Free energy of a lattice gas with plaquette interactions

Each site of the infinite square lattice is empty (0) or occupied (1). Every 2×2 block has Boltzmann weight 2 with just a pair along x or just a diagonal pair; 1 with just a pair along y, three particles or four particles; and is otherwise forbidden. Bound κ = lim Z^(1/N), where Z sums these weights on a rectangle of N sites with free boundaries. The free energy per site is −kT ln κ.

Bounds are rounded outwards (lower ones down, upper ones up), and the gaps between them come from the printed numbers.

Let λₙ and μₙ be the growth factors of Z per row on an open strip and on a cylinder, with rows of n sites along x. Building Z column by column instead uses a matrix S that is symmetric, because the weights are mirror symmetric. Rayleigh's principle for S, with half of a strip as trial vector, gives κ^(n−m) ≥ λₙ/λₘ for odd m < n, and tr Sⁿ gives κⁿ ≤ μₙ for even n (Calkin–Wilf).

Each growth factor is the top eigenvalue of a transfer matrix T. Rows equivalent under spatial symmetry form one class. Entry (i, j) sums the weights of all rows of class j that can follow one of class i. Rows that are forbidden, or that nothing can follow, are left out.

Strip of 1, on 0, 1: T = [1 1; 1 1], so λ₁ = 2.
Strip of 2, on 00, 01, 11: T = [0 0 2; 0 3 1; 2 2 1], so λ₂ = 4.
Cylinder of 2, joined both ways round, on 00, 01, 11: T = [0 0 4; 0 5 1; 4 2 1] has the characteristic factor x³ − 6x² − 13x + 80, so μ₂ ≈ 5.9087.
Strip of 3, on 000, 001, 010, 011, 101, 111: T = [0 0 0 0 0 4; 0 0 0 4 0 2; 0 0 1 2 4 1; 0 4 1 2 2 1; 0 0 4 4 1 1; 4 4 1 2 1 1] maps (23, 33, 45, 48, 53, 52) to (208, 296, 405, 431, 477, 470), so 296/33 ≤ λ₃ ≤ 208/23. Numerically, λ₃ ≈ 8.9977.
Cylinder of 3, on 000, 001, 011, 111: T = [0 0 0 8; 0 0 8 2; 0 8 5 1; 8 6 3 1] maps (12, 13, 16, 19) to (152, 166, 203, 241), so 152/12 ≤ μ₃ ≤ 166/13. Numerically, μ₃ ≈ 12.709.
Strip of 4, on 0000, 0001, 0010, 0011, 0101, 0110, 0111, 1001, 1011, 1111: T = [0 0 0 0 0 0 0 0 0 8; 0 0 0 0 0 0 8 0 0 4; 0 0 0 0 0 0 2 0 8 2; 0 0 0 8 0 0 2 0 4 2; 0 0 0 0 9 2 3 0 5 1; 0 0 0 0 4 1 2 8 4 1; 0 8 2 2 3 1 2 4 3 1; 0 0 0 0 0 8 8 0 0 2; 0 0 8 4 5 2 3 0 3 1; 8 8 4 4 2 1 2 2 2 1] maps (15, 21, 21, 23, 33, 32, 35, 30, 36, 39) to (312, 436, 436, 476, 685, 657, 724, 614, 741, 803), so 614/30 ≤ λ₄ ≤ 312/15. Numerically, λ₄ ≈ 20.654.
Cylinder of 4, on 0000, 0001, 0011, 0101, 0111, 1111: T = [0 0 0 0 0 16; 0 0 0 0 16 4; 0 0 16 0 8 2; 0 0 0 17 10 1; 0 16 8 5 6 1; 16 16 8 2 4 1] maps (16, 17, 19, 22, 24, 29) to (464, 500, 554, 643, 707, 849), so 464/16 ≤ μ₄ ≤ 707/24. Numerically, μ₄ ≈ 29.318.
Cylinder of 6, on 000000, 000001, 000011, 000101, 000111, 001001, 001011, 001111, 010101, 010111, 011011, 011111, 111111: T = [0 0 0 0 0 0 0 0 0 0 0 0 64; 0 0 0 0 0 0 0 0 0 0 0 64 16; 0 0 0 0 0 0 0 64 0 0 0 32 8; 0 0 0 0 0 0 0 0 0 64 0 36 4; 0 0 0 0 64 0 0 32 0 16 0 20 4; 0 0 0 0 0 0 0 0 0 0 64 32 4; 0 0 0 0 0 0 64 16 0 20 16 18 2; 0 0 64 0 32 0 32 20 0 8 8 12 2; 0 0 0 0 0 0 0 0 65 51 12 15 1; 0 0 0 64 16 0 40 8 17 23 8 11 1; 0 0 0 0 0 64 64 16 8 16 9 10 1; 0 64 32 36 20 16 36 12 5 11 5 8 1; 64 96 48 24 24 12 24 12 2 6 3 6 1] maps (24, 26, 29, 30, 33, 28, 33, 39, 37, 42, 41, 49, 59) to (3776, 4080, 4536, 4688, 5248, 4428, 5232, 6118, 5833, 6601, 6414, 7739, 9334), so 4688/30 ≤ μ₆ ≤ 5248/33. Numerically, μ₆ ≈ 157.57.

Each eigenvalue lies between a Rayleigh quotient and the largest ratio (Tv)ᵢ/vᵢ of a positive vector (Collatz–Wielandt), and what follows uses those enclosures unrounded, or the exact values. The table skips some odd n, takes the best m, and gives the least gap so far in ln κ over the estimated entropy, Δ ≈ 0.363 per site.
n | m | κ ≥ | κ ≤ | gap/Δ | time
2 | 1 | 2.0000 | 2.4308 | 54% | <0.01 s
3 | 1 | 2.1210 | – | 38% | <0.01 s
4 | 3 | 2.2954 | 2.3270 | 3.8% | <0.01 s
5 | 3 | 2.3061 | – | 2.5% | <0.01 s
6 | 5 | 2.3217 | 2.3241 | 0.28% | <0.01 s
8 | 7 | 2.32375 | 2.32393 | 0.021% | <0.01 s
10 | 9 | 2.323904 | 2.323918 | 0.0017% | 0.01 s
12 | 11 | 2.3239163 | 2.3239174 | 0.00013% | 0.05 s
14 | 13 | 2.323917245 | 2.323917326 | 9.6×10⁻⁶% | 0.2 s
16 | 15 | 2.3239173176 | 2.3239173239 | 7.5×10⁻⁷% | 0.9 s

Strips and cylinders with rows along y give 2.3235 ≤ κ ≤ 2.3297 up to n = 10.

Altogether 0.8432542607 ≤ ln κ ≤ 0.8432542635. With all weights raised to the powers 1 ∓ 0.0002, μ₁₆ gives κ ≤ 2.3236943450 and κ ≤ 2.3241403501. As ln κ is convex in that power, chords to κ ≥ 2.3239173176 bound its slope, the mean log weight per site: 0.479757 ≤ ⟨ln w⟩ ≤ 0.479841. So the entropy has 0.363413 ≤ ln κ − ⟨ln w⟩ ≤ 0.363498.